Bazley's bounds for two electrons on a 3-sphere, with truncated Coulomb repulsion

Two electrons on the surface of a 3-sphere in ℝ⁴ have H = −½(∇₁² + ∇₂²) + V, with V = 5/(1 + r) along the chord r, for unit radius. E is the lowest level of symmetry ¹D°, whose states are functions of r times (x₁y₂ − x₂y₁)(z₁ − z₂) + (x₁z₂ − x₂z₁)(y₁ − y₂).

Bounds are rounded outwards (lower ones down, upper ones up). Gaps come from the printed numbers.

Write the state as f(r) times the free state with orbital momenta 1 and 2. On f, H = 11/2 + K + V, and means ⟨…⟩ have the weight r⁶(4 − r²)^(3/2) on [0, 2]. Here Krᵏ = ¼k(k + 10) rᵏ − k(k + 5) rᵏ⁻², so Kr² = −14 + 6r² and Kr⁴ = −36r² + 14r⁴. ⟨Krᵏ⟩ = 0 and ⟨r⟩ = μ = (16384/3465)/π ≈ 1.505105 give ⟨r²⟩ = 7/3, ⟨r³⟩ = (32/13)μ, ⟨r⁴⟩ = 6, ⟨r⁵⟩ = (256/39)μ, ⟨r⁶⟩ = 33/2, ⟨r⁷⟩ = (4096/221)μ, ⟨r⁸⟩ = 143/3 and ⟨r⁹⟩ = (229376/4199)μ.

K has eigenfunctions f₀ = 1, f₁ = 1 − (3/7)r² and f₂ = 1 − r² + (2/9)r⁴, at 0, 6 and 14, and ⟨f₁²⟩ = ⟨1 − (6/7)r² + (9/49)r⁴⟩ = 1 − 2 + 54/49 = 5/49 and ⟨f₂²⟩ = ⟨1 − 2r² + (13/9)r⁴ − (4/9)r⁶ + (4/81)r⁸⟩ = 1 − 14/3 + 26/3 − 22/3 + 572/243 = 5/243. If P projects on the first n, Schwarz's inequality gives Bazley's V ≥ P(PV⁻¹P)⁻¹P. K plus this smaller operator is an n × n matrix with all other levels untouched, so its levels are lower bounds. V⁻¹ = (1 + r)/5 needs
⟨f₀|1 + r|f₀⟩ = ⟨1 + r⟩ = 1 + μ
⟨f₀|1 + r|f₁⟩ = ⟨1 + r − (3/7)r² − (3/7)r³⟩ = 1 + μ − 1 − (96/91)μ = −(5/91)μ
⟨f₁|1 + r|f₁⟩ = ⟨1 + r − (6/7)r² − (6/7)r³ + (9/49)r⁴ + (9/49)r⁵⟩ = 5/49 + (61/637)μ
⟨f₀|1 + r|f₂⟩ = ⟨1 + r − r² − r³ + (2/9)r⁴ + (2/9)r⁵⟩ = −(1/351)μ
⟨f₁|1 + r|f₂⟩ = ⟨1 + r − (10/7)r² − (10/7)r³ + (41/63)r⁴ + (41/63)r⁵ − (2/21)r⁶ − (2/21)r⁷⟩ = −(407/41769)μ
⟨f₂|1 + r|f₂⟩ = ⟨1 + r − 2r² − 2r³ + (13/9)r⁴ + (13/9)r⁵ − (4/9)r⁶ − (4/9)r⁷ + (4/81)r⁸ + (4/81)r⁹⟩ = 5/243 + (6359/340119)μ.
Normalized, V⁻¹ ≈ [[0.5010, −0.05178, −0.005979], [−0.05178, 0.4825, −0.06401], [−0.005979, −0.06401, 0.4735]], which is inverted before rounding.
n = 1 gives the level 5/(1 + μ) ≈ 1.996 < 6, so E − 11/2 ≥ 1.995.
For n = 2, inverting and adding K gives [[2.0183, 0.2166], [0.2166, 8.0958]], with lowest eigenvalue 5.05705 − √(3.03875² + 0.2166²) ≈ 2.011 < 14, so E − 11/2 ≥ 2.010.
For n = 3, inverting and adding K gives [[2.0198, 0.2241, 0.0558], [0.2241, 8.1353, 0.2915], [0.0558, 0.2915, 16.1519]], with lowest eigenvalue 2.011 < 24, so E − 11/2 ≥ 2.011.

Rayleigh–Ritz in the same functions gives upper bounds. Here are the bounds on E − 11/2, with gaps relative to V's shift of this level, about 2.01.
n | lower | upper | gap
1 | 1.995 | 2.020 | 1.2%
2 | 2.0105 | 2.0118 | 0.065%
4 | 2.011508 | 2.011537 | 0.0014%
8 | 2.01153404 | 2.01153436 | 1.6×10⁻⁵%
16 | 2.0115343405 | 2.0115343421 | 8.0×10⁻⁸%
Altogether 7.5115343405 ≤ E ≤ 7.5115343421.